Temple's bound for He₂H₆⁹⁺ as a piece of the triangular lattice

Nuclei 1–8, of charges 2, 1, 1, 1, 1, 1, 1, 2, are fixed in the xy plane at (0,1), (2,1), (4,1), (4,3), (5,0), (5,2), (7,2) and (9,2), with x in units of 0.5 and y in units of 0.5√3. An electron in ℝ³, at distances r₁, …, r₈ from them, has H = −½Δ − 2/r₁ − 1/r₂ − … − 1/r₇ − 2/r₈ in atomic units. We enclose its ground energy E from a trial function's mean ⟨H⟩ and variance σ².

Bounds are rounded outwards (lower ones down, upper ones up), and gaps come from the printed numbers. Each basis's ⟨H⟩ and Eckart's numerator are rounded up, and ρ and Eckart's denominator down.

The point group C₂h makes the sites within {1,8}, {2,7}, {3,6} and {4,5} equivalent. The distances, which the sums use unrounded, are
site | to 1 | to 2 | to 3 | to 4 | to 5 | to 6 | to 7 | to 8 | others' charge/distance, summed | ⟨H⟩ in its 1s orbital
1 | 0 | 1 | 2 | 2.65 | 2.65 | 2.65 | 3.61 | 4.58 | 3.35 | −5.29
2 | 1 | 0 | 1 | 2 | 1.73 | 1.73 | 2.65 | 3.61 | 5.59 | −5.14
3 | 2 | 1 | 0 | 1.73 | 1 | 1 | 1.73 | 2.65 | 5.91 | −5.43
4 | 2.65 | 2 | 1.73 | 0 | 2.65 | 1 | 1.73 | 2.65 | 4.54 | −4.61

The ground state has no node, so the group leaves it unchanged, and all trial functions below are invariant too. If ρ is at most the next level of that symmetry, then ⟨(H−E)(H−ρ)⟩ ≥ 0, so E ≥ ⟨H⟩ − σ²/(ρ − ⟨H⟩) once ⟨H⟩ < ρ. Birman–Schwinger with N Sturmian shells on each of the 8 sites and a bounded tail certifies these floors under the first three such levels:
N | lowest | second | third | time
2 | −11.0 | −8.73 | −8.15 | 60 ms
4 | −7.03 | −6.42 | −4.86 | 60 ms
6 | −6.39 | −5.81 | −4.06 | 0.2 s
8 | −6.33 | −5.54 | −3.85 | 0.6 s
12 | −6.308 | −5.415 | −3.798 | 6.3 s
So take ρ = −5.42.

As a first trial function u, add up
4e^(−2.5rᵢ²) for i = 1,8;
−e^(−0.3rᵢ²) + 6e^(−2.5rᵢ²) for i = 2,7;
4e^(−0.3rᵢ²) + 10e^(−2.5rᵢ²) for i = 3,6;
−e^(−0.3rᵢ²) + 2e^(−2.5rᵢ²) for i = 4,5.
With T = −½Δ and V = T − H, normalized u has ⟨T⟩ = 1.153, ⟨V⟩ = 7.329, ‖Tu‖² = 4.12, 2⟨Tu,Vu⟩ = 22.03 and ⟨V²⟩ = 57.84. So ⟨H⟩ is in [−6.177, −6.176] and σ² = ‖Hu‖² − ⟨H⟩² ≈ 4.12 − 22.03 + 57.84 − 38.15, from unrounded integrals, is at most 1.79, which gives E ≥ −6.177 − 1.79/0.756 ≥ −8.55.

Now give each site Gaussians with exponents 0.06×2.5ʲ, j = 0–31 for s, 1–10 for p, 1–6 for d and 2–4 for f, and keep their combinations of that symmetry; the interval integrals take 63 s. Temple uses the Ritz vector, and Lehmann's bound is Temple's maximized over the basis, which grows in j or in angular momentum, whichever gives the smaller σ². The split is the percentage of σ² within 0.08 of a site, from 0.08 to 0.8, and beyond 0.8 (uncertified).
basis | size | ⟨H⟩ | σ² ≤ | split | Temple | Lehmann | its gap/(−E)
s, j≤3 | 16 | −6.197 | 1.59 | 39/52/9 | −8.25 | −8.05 | 29%
s, j≤6 | 28 | −6.288 | 0.831 | 82/16/2 | −7.25 | −7.02 | 12%
s, j≤10 | 44 | −6.290 | 0.212 | 70/24/6 | −6.54 | −6.49 | 3.2%
s, j≤15 | 64 | −6.2901 | 0.0805 | 21/62/17 | −6.383 | −6.376 | 1.4%
sp, j≤15 | 144 | −6.3008 | 0.0248 | 65/26/9 | −6.329 | −6.325 | 0.38%
sp, j≤20 | 164 | −6.3008 | 0.0106 | 19/60/21 | −6.313 | −6.312 | 0.18%
spd, j≤20 | 236 | −6.30135 | 0.00185 | 87/9/4 | −6.3035 | −6.3033 | 0.031%
spd, j≤25 | 256 | −6.301359 | 0.000409 | 41/40/19 | −6.30183 | −6.30177 | 0.0065%
spd, j≤31 | 280 | −6.301359 | 0.000260 | 8/62/30 | −6.30166 | −6.30160 | 0.0038%
spdf, j≤31 | 328 | −6.301365 | 0.000141 | 16/71/13 | −6.30153 | −6.30150 | 0.0021%
In the last row Temple's bound is 0.000141/0.881 ≈ 0.00016 under ⟨H⟩, and beats the Sturmian floor −6.308.

Raising the top exponent from 5.5×10⁶ to 5.3×10⁸ divides σ² by 4.5 and lifts Temple's bound by 0.0017, while the unrounded ⟨H⟩ moves by less than 10⁻⁹. A missing cusp costs variance in proportion to (charge × ψ)² at the site. The best ψ has |ψ| = 0.31 at {1,8}, |ψ| = 0.41 at {2,7}, |ψ| = 0.66 at {3,6} and |ψ| = 0.22 at {4,5}, which, counting every site, predicts shares of 37%, 16%, 42% and 5%; within 0.08 of the sites, the row spd, j≤20 has 36%, 17%, 42% and 5%.

Leaving out some of the 328 functions moves the two unrounded bounds as follows:
left out | ⟨H⟩ rises by | Lehmann falls by
j>10 | 1.0×10⁻⁵ | 0.13
exponents up to 0.15 | 1.6×10⁻⁶ | 1.8×10⁻⁵
p | 0.00025 | 0.0084
d | 0.00020 | 0.0050
f | 5.9×10⁻⁶ | 0.00010
those on {1,8} | 0.0094 | 0.0062
those on {2,7} | 0.0070 | 0.080
those on {3,6} | 0.022 | 0.15
those on {4,5} | 0.0022 | 0.043

The second level's floor from N = 4, −6.42, is under E itself and can't serve as ρ. With ρ = −5.81 from N = 6, Temple's last gap would be 0.00029 in place of 0.00016. Ignoring symmetry, ρ couldn't exceed the first excited level, about −5.761 (uncertified), which would widen the gap at least 1.6-fold. Lehmann's method with two levels under ρ = −3.8 gives E ≥ −6.30142. Its floor for the second level of this symmetry, with the second Ritz value, puts that level in [−5.36830, −5.36815], which is [0.93306, 0.93327] above E. By Eckart's inequality, at most (⟨H⟩ − E)/(ρ − E) ≤ 5.5×10⁻⁵/0.881 ≤ 6.3×10⁻⁵ of the last Ritz vector's squared norm lies outside the true state. Altogether −6.30142 ≤ E ≤ −6.301365.